Bosons with frustrated hopping on the pyrochlore lattice at filling 2/3

Each site of the infinite pyrochlore lattice (corner-sharing tetrahedra) holds any number of bosons, n = b†b. A site has 6 neighbours.
H = Σ_⟨ij⟩ K_ij + Σ u_i, with K_ij = b_i†b_j + h.c. and u = 3n(n − 1).
Bound e, the lowest energy per site at mean density ⟨n⟩ = 2/3.

Bounds and percentage ranges are rounded outwards (lower ends down, upper ends up). Gaps and other percentages come from the printed numbers.

Anderson's bound writes H as a sum of overlapping cluster Hamiltonians h, each at least its lowest level. A chemical potential handles the density: replacing u by v = u + 3.37n shifts e by 337/150. Each h conserves N = Σ n, so small N can be diagonalized (levels at or near the minimum are rounded down, to certified floors). For the tail of large N, h is bounded by a sum of one-site floors, since ±K_ij ≤ n_i + n_j.
A bond has h = K₁₂ + (1/6)(v₁ + v₂). On |0, 2⟩, |1, 1⟩, |2, 0⟩ it is [637/300, √2, 0; √2, 337/300, √2; 0, √2, 637/300]. For N = 0…2 the lowest levels are 0, −0.4384, −0.4383. For whole n the floor is 0.5n² − (563/600)n ≥ 0.6n − 323/300 on each end, so h ≥ 0.6N − 323/150, which is at least −0.3534 from N = 3 on. So e ≥ −337/150 + 3 × (−0.4384) ≥ −3.562.

Trial states bound e from above. The best Gutzwiller product of one-site states that was found has probabilities P(0), P(1), … ≈ 0.377, 0.579, 0.043, 0.001, <0.001, … with |⟨b⟩| = 0.70; its phases are optimized over a 4-site cell. From its unrounded amplitudes, on-site energy 0.2678 and hopping −0.9775 give e ≤ −0.709. Products of clusters of 2 sites, holding 1/6 of the bonds, give −0.756. Those of 3 sites, holding 1/3 of the bonds, give −0.778. Those of 4 sites, holding 1/2 of the bonds, give −0.797.

In the table, a cluster's bonds first have equal weights within a class, each with its share of its ends. Then each u, n and bond gets its own weight. The chemical potential is optimized for every entry. Sectors up to the listed N are certified one by one. A 4-clique is four mutually bonded sites. Gaps from the reweighted bounds to −0.797 are relative to T = 1.01, the size of the hopping energy in the cluster product.
clusters | sites | N ≤ | states in the largest sector | e ≥ (equal) | e ≥ (reweighted) | gap | seconds
bonds | 2 | 24 | 25 | −3.562 | −3.562 | 274% | 0.1
pairs of adjacent bonds | 3 | 5 | 21 | −3.471 | −3.465 | 264% | 0.1
triangles | 3 | 6 | 28 | −1.562 | −1.562 | 76% | 0.07
4-cliques | 4 | 10 | 286 | −1.093 | −1.093 | 29% | 0.3

At the optimum the 4-site cluster has N = 2 and 4 with weights 0.67 and 0.33, and P(n) ≈ 0.357, 0.620, 0.023, <0.001, …, against 0.368, 0.597, 0.034, 0.001, <0.001, … in the cluster product. Thus −1.093 ≤ e ≤ −0.797, and the Gutzwiller bound is too high by 8.7% to 39% of T.

With the hopping scaled by s, using reweighted 4-cliques:
s | e ≥ | Gutzwiller e ≤ | its largest |⟨b⟩|
1/4 | −0.221 | −0.124 | 0.53
1/2 | −0.494 | −0.283 | 0.60
3/4 | −0.788 | −0.479 | 0.66
5/4 | −1.405 | −0.965 | 0.73
3/2 | −1.722 | −1.237 | 0.75
2 | −2.365 | −1.816 | 0.77
As e is concave in s, the true hopping energy at s = 1 is at least (−2.365 + 0.797)/1 = −1.568 and at most (−0.797 + 0.221)/0.75 = −0.768.